A ladder of bounds on the lowest ¹A₁′, ³A₂″ and ³E′ levels of H₆⁴⁺ (centred trigonal bipyramid, R = 3 bohr)

Two electrons move in the continuum around fixed nuclei: H(2) and H(3) are the poles of a trigonal bipyramid and H(4), H(5) and H(6) its equator, all at a distance R from H(1) at its centre, where R = 3. In atomic units Ĥ = h₁ + h₂ + 1/r₁₂, with h = −∇²/2 − 1/r_H(1) − 1/r_H(2) − 1/r_H(3) − 1/r_H(4) − 1/r_H(5) − 1/r_H(6). Energies omit the nuclear repulsion, 5·1/3 + 6·1/4.243 + 3·1/5.196 + 1/6 ≈ 3.825. The point group is D3h, with H(1) at (0, 0, 0), H(2) at (0, 0, 3.00) and H(4) at (3.00, 0, 0) and the others placed by symmetry. In each of the sectors ¹A₁′ (totally symmetric), ³A₂″ (transforming like z) and ³E′ (transforming like x), the levels are E₀ ≤ E₁ ≤ …, with each multiplet counted once. Enclose E₀.

Bounds are rounded outwards (lower ones and ρ down, upper ones up). Percentage gaps come from the printed numbers.

The simplest bound unites the centres. With the hydrogen-like g_A = −∇²/2 − 6/r_A, h = (1/6)g_H(1) + (1/6)g_H(2) + (1/6)g_H(3) + (1/6)g_H(4) + (1/6)g_H(5) + (1/6)g_H(6), so dropping the repulsion and filling each g's shells gives at least −36 for singlets (1s²) and −22.5 for triplets (1s 2s). The states of h below −0.705 are counted by the eigenvalues above 1 of its Birman–Schwinger kernel. Expanding that in 1710 Sturmians, with a bound on the rest, shows that eigenvalue number 33 is at most 0.985, so there are only 32: 7×a₁′ + 4×a₂″ + 6×e′ + 4×e″ + a₂′. Gaussian orbitals |i⟩ approximate those, and e′ + a₁′ + a₂″ more allow for correlation. Bounds on their residuals prove h ≥ Σ eᵢ|i⟩⟨i| − 0.705(1 − P), where P projects on all 36. These are the main ones used below, with their radius about the centre of charge, their mean inverse distance from each kind of centre (which shows where they sit) and their e:

orbital | √⟨r²⟩ | ⟨1/r_H(1)⟩ | ⟨1/r_H(2)⟩ | ⟨1/r_H(4)⟩ | e
1a₁′ | 1.69 | 1.00 | 0.34 | 0.34 | −2.1752
1a₂″ | 2.87 | 0.41 | 0.57 | 0.26 | −1.7642
1e′ | 2.90 | 0.40 | 0.26 | 0.47 | −1.7277
2a₁′ | 3.13 | 0.43 | 0.63 | 0.25 | −1.6224
3a₁′ | 3.1 | 0.53 | 0.25 | 0.48 | −1.5872
2e′ | 3.1 | 0.40 | 0.27 | 0.35 | −1.3037
2a₂″ | 3.2 | 0.41 | 0.46 | 0.27 | −1.1795

¹A₁′ has 8·9/2 (a₁′⊗a₁′) + 5·6/2 (a₂″⊗a₂″) + 7·8/2 (e′⊗e′) + 4·5/2 (e″⊗e″) + 1·2/2 (a₂′⊗a₂′) = 90 configurations. ³A₂″ has 8·5 (a₁′⊗a₂″) + 7·4 (e′⊗e″) = 68 configurations. ³E′ has 8·7 (a₁′⊗e′) + 5·4 (a₂″⊗e″) + 7·6/2 (e′⊗e′) + 7·1 (e′⊗a₂′) + 4·3/2 (e″⊗e″) = 110 configurations. Without repulsion a configuration has its bare energy, the sum of its e. A state with an electron outside P is only known to lie above −2.1752 − 0.705 = −2.8802, a ceiling on every bound from these orbitals. Bazley's projection restores part of the repulsion: by Cauchy–Schwarz, 1/r₁₂ is at least the operator that is (Q r₁₂ Q)⁻¹ on a set Q of configurations and 0 elsewhere, so that replacement lowers every level.

Alone in Q, a configuration is lifted by 1/⟨r₁₂⟩, which is less than its true ⟨1/r₁₂⟩, while the others stay at their bare energies. The lowest few are:

sector | configuration | bare | ⟨r₁₂⟩ | bare + 1/⟨r₁₂⟩ | ⟨1/r₁₂⟩
¹A₁′ | (1a₁′)² | −2.1752 − 2.1752 = −4.3504 | 2.157 | −3.89 | 0.625
¹A₁′ | 1a₁′ 2a₁′ | −2.1752 − 1.6224 = −3.7976 | 3.273 | −3.49 | 0.409
¹A₁′ | 1a₁′ 3a₁′ | −2.1752 − 1.5872 = −3.7624 | 3.193 | −3.45 | 0.457
¹A₁′ | (1a₂″)² | −1.7642 − 1.7642 = −3.5284 | 3.589 | −3.25 | 0.430
³A₂″ | 1a₁′ 1a₂″ | −2.1752 − 1.7642 = −3.9394 | 3.423 | −3.65 | 0.333
³A₂″ | 1a₂″ 2a₁′ | −1.7642 − 1.6224 = −3.3866 | 5.151 | −3.19 | 0.227
³A₂″ | 1a₁′ 2a₂″ | −2.1752 − 1.1795 = −3.3547 | 3.436 | −3.06 | 0.344
³A₂″ | 1a₂″ 3a₁′ | −1.7642 − 1.5872 = −3.3514 | 4.043 | −3.10 | 0.278
³E′ | 1a₁′ 1e′ | −2.1752 − 1.7277 = −3.9029 | 3.397 | −3.61 | 0.334
³E′ | 1a₁′ 2e′ | −2.1752 − 1.3037 = −3.4789 | 3.366 | −3.18 | 0.343
³E′ | 1e′ 2a₁′ | −1.7277 − 1.6224 = −3.3501 | 4.112 | −3.11 | 0.269
³E′ | 1e′ 3a₁′ | −1.7277 − 1.5872 = −3.3149 | 4.622 | −3.10 | 0.252

With Q made of all configurations of the lowest orbitals (34 s in all), each sector's first two levels are bounded as follows:

orbitals | size of Q in ¹A₁′ | E₀ ≥ | E₁ ≥ | size of Q in ³A₂″ | E₀ ≥ | E₁ ≥ | size of Q in ³E′ | E₀ ≥ | E₁ ≥
1 | 1 | −3.8869 | −3.7976 | 0 | −3.9394 | −3.3866 | 0 | −3.9029 | −3.4789
2 | 2 | −3.8838 | −3.7976 | 1 | −3.6473 | −3.3866 | 0 | −3.9029 | −3.4789
4 | 3 | −3.8790 | −3.7976 | 1 | −3.6473 | −3.3866 | 1 | −3.6086 | −3.4789
5 | 5 | −3.8760 | −3.7624 | 2 | −3.6416 | −3.3547 | 2 | −3.6082 | −3.4789
8 | 10 | −3.8659 | −3.4933 | 3 | −3.6400 | −3.3547 | 7 | −3.5998 | −3.2082
13 | 16 | −3.8621 | −3.4921 | 9 | −3.6346 | −3.1951 | 14 | −3.5942 | −3.1770
18 | 28 | −3.8607 | −3.4907 | 16 | −3.6318 | −3.1717 | 29 | −3.5936 | −3.1738
32 | 70 | −3.8581 | −3.4866 | 52 | −3.6305 | −3.1696 | 85 | −3.5922 | −3.1685
34 | 77 | −3.8572 | −3.4866 | 56 | −3.6305 | −3.1696 | 99 | −3.5914 | −3.1680
36 | 90 | −3.8551 | −3.4864 | 68 | −3.6301 | −3.1694 | 110 | −3.5913 | −3.1677

For a normalized ψ of K symmetrized correlated Gaussians, λ = ⟨Ĥ⟩ is an upper bound and r = (Ĥ − λ)ψ is the residual. If λ < ρ ≤ E₁, then (Ĥ − E₀)(Ĥ − ρ) ≥ 0, which gives Temple's E₀ ≥ λ − ‖r‖²/(ρ − λ). Even with half its kinetic energy, h is certified to stay above −3.1. So with T the electrons' kinetic energy and any s > 0, Ĥ + c ≥ (T + s)/2 for c = 6.2 + s/2. Dividing the product by Ĥ + c discounts the residual's short wavelengths, and gives the weighted bound E₀ ≥ λ − μ(ρ + c)/(ρ − λ) for a certified μ ≥ 2⟨r|(T + s)⁻¹|r⟩. Both norms are rounded up far enough to cover the rounding of λ.

¹A₁′ has ρ = −3.487, s = 1 and c = 6.7:

K | λ | ‖r‖² | μ | Temple's bound | weighted bound | seconds
2 | −3.760 | 0.537 | 0.105 | −5.73 | −4.996 | 0.1
4 | −3.804 | 0.508 | 0.0644 | −5.41 | −4.457 | 0.3
8 | −3.825 | 0.392 | 0.0235 | −4.99 | −4.049 | 0.8
16 | −3.8342 | 0.250 | 0.00703 | −4.555 | −3.8993 | 2.3
32 | −3.8368 | 0.117 | 0.00137 | −4.172 | −3.8494 | 6.3
64 | −3.83731 | 0.0576 | 0.000216 | −4.002 | −3.83930 | 23
128 | −3.837389 | 0.0229 | 2.33×10⁻⁵ | −3.9028 | −3.837603 | 100

In the last row ρ − λ = 0.350389, so the weighted bound subtracts 2.33×10⁻⁵·3.213/0.350389 ≤ 0.000214.

³A₂″ has ρ = −3.17, s = 1 and c = 6.7:

K | λ | ‖r‖² | μ | Temple's bound | weighted bound | seconds
2 | −3.538 | 0.536 | 0.114 | −5.00 | −4.632 | 0.1
4 | −3.592 | 0.473 | 0.0451 | −4.72 | −3.970 | 0.3
8 | −3.611 | 0.318 | 0.0174 | −4.333 | −3.751 | 0.9
16 | −3.6189 | 0.212 | 0.00452 | −4.092 | −3.6545 | 1.8
32 | −3.62064 | 0.103 | 0.000746 | −3.850 | −3.62649 | 6.3
64 | −3.620914 | 0.0458 | 0.000106 | −3.723 | −3.621744 | 24
128 | −3.620950 | 0.0220 | 1.70×10⁻⁵ | −3.6698 | −3.621084 | 100

In the last row ρ − λ = 0.450950, so the weighted bound subtracts 1.70×10⁻⁵·3.53/0.450950 ≤ 0.000134.

³E′ has ρ = −3.168, s = 1 and c = 6.7:

K | λ | ‖r‖² | μ | Temple's bound | weighted bound | seconds
2 | −3.498 | 0.550 | 0.119 | −5.17 | −4.772 | 0.2
4 | −3.552 | 0.487 | 0.0469 | −4.83 | −3.984 | 0.3
8 | −3.572 | 0.383 | 0.0201 | −4.521 | −3.748 | 1
16 | −3.5805 | 0.257 | 0.00619 | −4.204 | −3.6336 | 2.6
32 | −3.5828 | 0.112 | 0.00121 | −3.853 | −3.5932 | 8.9
64 | −3.58330 | 0.0570 | 0.000196 | −3.721 | −3.58497 | 26
128 | −3.583370 | 0.0284 | 2.84×10⁻⁵ | −3.6518 | −3.583612 | 96

In the last row ρ − λ = 0.415370, so the weighted bound subtracts 2.84×10⁻⁵·3.532/0.415370 ≤ 0.000242.

Here are the lower bounds together. In brackets is each one's gap to the best upper bound, relative to the ionization energy (the ion's ground energy, from a separate trial function, less this level's upper bound: −2.173 + 3.837 = 1.664 for ¹A₁′, −2.173 + 3.620 = 1.447 for ³A₂″, −2.173 + 3.583 = 1.410 for ³E′).

method | ¹A₁′ | ³A₂″ | ³E′
united centres | −36 (1933%) | −22.5 (1305%) | −22.5 (1342%)
bare | −4.3504 (31%) | −3.9394 (22%) | −3.9029 (23%)
Bazley, one configuration | −3.8869 (3.0%) | −3.6473 (1.8%) | −3.6086 (1.8%)
Bazley, 36 orbitals | −3.8551 (1.1%) | −3.6301 (0.63%) | −3.5913 (0.56%)
Temple | −3.9028 (3.9%) | −3.6698 (3.4%) | −3.6518 (4.9%)
weighted | −3.837603 (0.013%) | −3.621084 (0.0093%) | −3.583612 (0.017%)
E₀ ∈ | [−3.837603, −3.837389] | [−3.621084, −3.620950] | [−3.583612, −3.583370]

³A₂″ − ¹A₁′ is in [0.216305, 0.216653], and the first row whose bound on ³A₂″ proves that order is "Bazley, one configuration". ³E′ − ¹A₁′ is in [0.253777, 0.254233], and the first row whose bound on ³E′ proves that order is "Bazley, one configuration". Adding at least 3.824 for the centres puts ¹A₁′ above −0.014, at least 0.986 above separated ground-state H + H + H⁺ + H⁺ + H⁺ + H⁺ (−1/2 − 1/2 = −1). Adding at least 3.824 for the centres puts ³A₂″ above 0.202, at least 1.202 above separated ground-state H + H + H⁺ + H⁺ + H⁺ + H⁺. The lowest triplet is ³A₂″, as the same methods give ³E′ ≥ −3.583612, ³A₁′ ≥ −3.4910, ³E″ ≥ −3.2241 and at least −3.2189 in every other sector. The last trial functions have these means, which are not bounds (Σ runs over the electrons, and equivalent centres are averaged):

state | kinetic energy | r₁₂ | 1/r₁₂ | Σ1/r_H(1) | Σ1/r_H(2) | Σ1/r_H(4)
¹A₁′ | 0.789 | 2.96 | 0.419 | 1.551 | 0.711 | 0.690
³A₂″ | 1.007 | 3.81 | 0.295 | 1.272 | 0.941 | 0.590
³E′ | 1.031 | 3.74 | 0.299 | 1.278 | 0.595 | 0.815